Choosing moments to bound the energy of an octahedron in the Hubbard model

The six sites have one orbital each, and the 12 bonds are 1–2–3–4–5, 1–4, 1–5, 1–6, 2–5, 2–6, 3–5, 3–6 and 4–6. The Hamiltonian is H = −t Σ hᵢⱼ + U Σ nᵢ↑nᵢ↓, where hᵢⱼ = Σσ (c†ᵢσ cⱼσ + h.c.) hops along a bond. Here t = 1 and U = 6, so energies are in units of t.

E₀ is the lowest energy of this finite lattice model with six electrons. Which of 10 families of constraints raise a lower bound on it most cheaply?

Bounds are rounded outwards (lower ones down, upper ones up, after a tiny safety margin that can shift even round values), and in the table of candidates, shares between 1.5% and 2% are rounded down. Unless stated otherwise, gaps and percentages come from the printed numbers.

The one-electron levels are −4, 0 (three times) and 2 (twice), so six free electrons leave an open shell, with four in the three orbitals at 0, at a total of −8.00. With the interaction, the best determinant found, which breaks spin symmetry with |n↑ − n↓| up to 0.90, gives E₀ ≤ −2.504, and a Lanczos vector of spin 0 over 400 determinants gives E₀ ≤ −2.954. Their difference, 0.450, serves as the correlation energy.

A ground state makes the matrix ⟨A†B⟩ positive semidefinite for A, B in any list of operators, and has ⟨A†(Σnᵢ − 6)⟩ = 0, so the least ⟨H⟩ under these conditions is a lower bound. The first list has 1, cᵢσ, nᵢ, nᵢ↑nᵢ↓, cᵢ↑cᵢ↓, the spins Sᵢ and their adjoints. Averaging over spin rotations and the 48 permutations of the sites that preserve H leaves 14 unknown moments, and the bound is −8.001, which up to rounding is no better than dropping the interaction. No state has the optimal moments found. They make site 1 empty, single and double with probabilities p₀ = 0.000, p₁ = 1.000 and p₂ = 0.000, for which Cauchy–Schwarz limits √(⟨h₁₂⟩² + ⟨h₁₄⟩² + ⟨h₁₅⟩² + ⟨h₁₆⟩²) to √(8p₁)(√p₀ + √p₂) = 0.00, yet they have √(0.667² + 0.667² + 0.667² + 0.667²) = 1.33.

At site 1 the equations of motion are
  [c₁↑, H] = −c₂↑ − c₄↑ − c₅↑ − c₆↑ + 6n₁↓c₁↑,
  [n₁↓c₁↑, H] = 6n₁↓c₁↑ − (n₁↓c₂↑ − S⁻₁c₂↓ + c†₂↓c₁↑c₁↓) − (n₁↓c₄↑ − S⁻₁c₄↓ + c†₄↓c₁↑c₁↓) − (n₁↓c₅↑ − S⁻₁c₅↓ + c†₅↓c₁↑c₁↓) − (n₁↓c₆↑ − S⁻₁c₆↓ + c†₆↓c₁↑c₁↓).
They suggest some of these 10 candidates, each taken together with adjoints, spin-rotated images and i ↔ j:
- Hubbard operators: nᵢ↓cᵢ↑ on the 6 sites
- bond hops: c†ᵢσ cⱼσ′ on the 12 bonds
- bond pairs: cᵢσ cⱼσ′ on the 12 bonds
- spin-dressed electrons: Sᶻᵢcⱼ↑ + S⁻ᵢcⱼ↓ on the 12 bonds
- charge-dressed electrons: nᵢcⱼ↑ on the 12 bonds
- pair-dressed holes: c†ⱼ↓cᵢ↑cᵢ↓ on the 12 bonds
- spin-3/2 operators: S⁺ᵢcⱼ↓ on the 12 bonds
- exchange operators: Sᵢ·Sⱼ on the 12 bonds
- distant spin dressings: Sᶻᵢcₖ↑ + S⁻ᵢcₖ↓ on the 3 pairs i, k two bonds apart
- two-site density matrices: ρ ⪰ 0 on the 12 bonds

Each round tries every candidate left. The table gives the share of the remaining gap that it closes, and in brackets the moments that it adds. Of those that close at least 2% and a third of the round's largest share, the best per added moment is kept. A row ends when its family is kept. We stop after six rounds. Figures for sets whose bounds aren't printed use unrounded values.

candidate | round 1 | round 2 | round 3 | round 4 | round 5 | round 6
Hubbard operators | 66% (4)
bond hops | 54% (17) | 0.2% (16) | 5% (15) | 1% (11) | 1% (11) | 0% (8)
bond pairs | 45% (11) | 0% (10) | 0.3% (10) | 0% (8) | 0% (8) | 0% (6)
spin-dressed electrons | 0% (16) | 46% (16) | 67% (17)
charge-dressed electrons | 43% (16) | 9% (16) | 2% (19) | 8% (20) | 17% (20)
pair-dressed holes | 22% (15) | 1.7% (17) | 0.3% (19) | 11% (19) | 12% (19) | 11% (24)
spin-3/2 operators | 0% (16) | 0% (14) | 0% (12) | 6% (0)
exchange operators | 0% (7) | 0% (7) | 0% (7) | <0.1% (5) | 0% (5) | 1% (5)
distant spin dressings | 0% (4) | 38% (3)
two-site density matrices | 23% (2) | 0% (0) | 4% (0) | 0.4% (0) | 0.5% (0) | 0% (0)

round | added | moments | largest block | seconds for the kept set | E₀ ≥ | gap/correlation energy
1 | Hubbard operators | 18 | 4 | 0.04 | −4.678 | 383%
2 | distant spin dressings | 21 | 6 | 0.05 | −4.023 | 238%
3 | spin-dressed electrons | 38 | 10 | 0.07 | −3.308 | 79%
4 | spin-3/2 operators | 38 | 10 | 0.09 | −3.285 | 74%
5 | charge-dressed electrons | 58 | 14 | 0.1 | −3.230 | 61%
6 | pair-dressed holes | 82 | 18 | 0.2 | −3.200 | 55%

The spin-dressed electrons work together with the Hubbard operators: they raise the bound by under 0.001 in round 1, but by 0.787 in round 2. Once the Hubbard operators are in, the gain from bond hops falls from 2.723 to 0.004. Leaving one family out of the final set multiplies its gap by 6.4 (Hubbard operators), 1.58 (distant spin dressings), 3.6 (spin-dressed electrons), 1.09 (spin-3/2 operators), 1.19 (charge-dressed electrons) and 1.12 (pair-dressed holes).

Here are some uncertified moments of the optima found, beside the symmetry-averaged trial state's. Spin correlations are left out where the energy needn't fix them yet.

moment | round 1 | round 2 | round 6 | trial state
⟨n₁↑n₁↓⟩ | 0.059 | 0.045 | 0.066 | 0.067
⟨h₁₂⟩ | 0.565 | 0.469 | 0.466 | 0.446
⟨S₁·S₂⟩ | – | – | −0.162 | −0.143

The mean occupations per one-electron orbital, each rounded on its own, are:

level | round 1 | round 2 | round 6 | trial state
−4.000 | 1.944 | 1.910 | 1.792 | 1.759
0.000 | 1.187 | 1.028 | 1.141 | 1.133
2.000 | 0.247 | 0.503 | 0.393 | 0.420

With the multipliers checked in interval arithmetic, the families kept give −3.200 ≤ E₀ ≤ −2.954. For other values of U, here is the bracket with the first list and Hubbard operators, and the share of it that one more family closes.

U | −8 | −2 | 1 | 2 | 4 | 8 | 16
E₀ ≤ | −27.046 | −12.027 | −6.745 | −5.653 | −3.992 | −2.449 | −1.407
E₀ ≥ | −28.059 | −12.579 | −7.248 | −6.579 | −5.490 | −4.059 | −2.587
bond hops | 0% | 0% | 0% | 0% | 0% | 2% | 6%
bond pairs | 0% | 0% | 0% | 0% | 0% | 0% | 0%
spin-dressed electrons | 12% | 5% | 40% | 39% | 39% | 57% | 79%
charge-dressed electrons | 49% | 18% | 5% | 6% | 8% | 12% | 15%
pair-dressed holes | 16% | 4% | 0.4% | 1% | 1% | 2% | 3%
spin-3/2 operators | 0% | 0% | 0% | 0% | 0% | 0% | 0%
exchange operators | 0% | 0% | 0% | 0% | 0% | 0% | 0%
distant spin dressings | 20% | 51% | 70% | 64% | 50% | 31% | 17%
two-site density matrices | 0% | 0% | 0% | 0% | 0% | 0% | 2%